Quantum bond vibrations in an acyclic C₁₂H₁₄²⁻ skeleton

In a Su–Schrieffer–Heeger model without Coulomb terms, 14 π electrons in all, each of spin ½, move on 12 carbon atoms, bonded along 1–2–3–4–5–6–7–8–9, 4–11–12, 5–10. The one-electron matrix h has −t on each of the 11 bonds, and each t is the coordinate of its own untruncated oscillator, with the potential (t − 1)²/κ and the quantum ω. In units of an unstrained bond's hopping, κ = 0.6 and ω = 0.1. Enclose the ground energy E, counted from the free oscillators' zero-point energy.

Bounds are rounded outwards (lower ones down, upper ones up), and both terms of a bond's energy are rounded so as to lower it. The tables' gaps come from the printed numbers.

At t = 1, det(x + h) = x¹² − 11x¹⁰ + 43x⁸ − 74x⁶ + 55x⁴ − 14x² + 1. The occupied Hückel levels are −2.167, −1.678, −1.343, −1.136, −0.525, −0.344, 0.344, which before rounding give −13.697. A Lewis structure that doubles 1–2, 3–4, 5–10, 6–7, 8–9, at t = 1.6, gives E ≤ −5·2.6 = −13.

At any geometry the electrons' energy is at least −tr|X| + 2μ, with X = h − μ, and tr|X| ≤ tr(A + XA⁻¹X)/2 for every matrix A > 0. That is quadratic in the t's, so H lies above a set of softened harmonic oscillators. For μ = 0 and a diagonal A, each atom adds −A/2. A bond gains −ct², with c the mean of 1/A on its two atoms, and its ground energy is −c/(1 − κc) + (ω/2)(√(1 − κc) − 1).
A = 2, as in McClelland's bound, gives E ≥ −12·1 − 11(0.7143 + 0.0082) = −19.9475. Better, take A = 1.5 on the four atoms with one bond, 2 on the six atoms with two bonds and 2.4 on the two atoms with three bonds:
three bonds of type 1–2: c = 7/12, 1 − κc = 13/20, energy −0.8975 − 0.0097
one bond of type 1–3: c = 13/24, 1 − κc = 27/40, energy −0.8025 − 0.009
three bonds of type 2–2: c = 1/2, 1 − κc = 7/10, energy −0.7143 − 0.0082
three bonds of type 2–3: c = 11/24, 1 − κc = 29/40, energy −0.6322 − 0.0075
one bond of type 3–3: c = 5/12, 1 − κc = 3/4, energy −0.5556 − 0.0067
So E ≥ −(4·1.5 + 6·2 + 2·2.4)/2 − 3·0.9072 − 1·0.8115 − 3·0.7225 − 3·0.6397 − 1·0.5623 = −19.582.

From above, relaxing the bonds to t = 1 + κp, with p the bond order, moves the levels to −2.88, −2.32, −1.89, −1.63, −0.84, −0.49, 0.49, at an elastic cost of 2.729. From the unrounded levels, that determinant gives E ≤ −16.388, and mixing in states with one phonon and one electron–hole pair gives E ≤ −16.427 (20 ms). The unrounded levels' HOMO–LUMO gap goes from 0.181 to 0.353. The tables give upper minus lower bound relative to the upper bound's gain over Hückel, here 2.730. The choice A = |X|, with μ at the Fermi level, makes the inequality exact at one geometry. At the relaxed one its diagonal is 1.29, 1.93, 1.68, 2.02, 2.17, 1.75, 1.78, 1.91, 1.41, 1.23, 1.90, 1.39. The first two rows are worked above, and the last bound is a separate certificate with a full matrix A.
A | E ≥ | gap
a number | −19.9475 | 129%
by number of bonds | −19.582 | 116%
|X| with every t ≈ 1.37 | no bound: the oscillators are unstable | undefined
|X| at the relaxed geometry | no bound: the oscillators are unstable | undefined
optimized (20 ms) | −16.657 | 8.4%

The optimized A leaves frequencies of 0.33, 0.36, 0.42, 0.47, 0.54, 0.58, 0.67, 0.79, 0.80, 0.82, 0.84 times ω. Against the determinant it loses 0.269, 18% of that in the potential's minimum and 82% in zero-point energy, while the phonon admixture gains 0.039. Uncertified:
bonds | Hückel p | relaxed t | mean t in the lower bound
1–2 | 0.73 | 1.42 | 1.45
2–3 | 0.62 | 1.39 | 1.36
3–4 | 0.51 | 1.25 | 1.30
4–5 | 0.49 | 1.31 | 1.27
4–11 | 0.50 | 1.30 | 1.29
5–6 | 0.50 | 1.25 | 1.28
5–10 | 0.62 | 1.40 | 1.40
6–7 | 0.72 | 1.49 | 1.42
7–8 | 0.52 | 1.25 | 1.30
8–9 | 0.83 | 1.54 | 1.49
11–12 | 0.82 | 1.49 | 1.49

one change | range of relaxed t | E ≥, relaxed A | E ≥, optimized A | E ≤ | gap
ω = 0.03 | as above | unstable | −16.490 | −16.401 | 3.3%
ω = 0.3 | as above | unstable | −17.040 | −16.489 | 20%
ω = 0.5 | as above | unstable | −17.364 | −16.539 | 29%
ω = 1 | as above | unstable | −18.068 | −16.635 | 49%
κ = 0.1 | 1.05 to 1.08 | −14.203 | −14.198 | −14.150 | 11%
κ = 0.2 | 1.10 to 1.17 | −14.708 | −14.694 | −14.604 | 9.9%
κ = 0.3 | 1.14 to 1.26 | −15.216 | −15.186 | −15.058 | 9.4%
κ = 1.2 | 1.40 to 2.13 | unstable | −19.642 | −19.212 | 7.8%
κ = 1.5 | 1.45 to 2.43 | unstable | −21.170 | −20.626 | 7.9%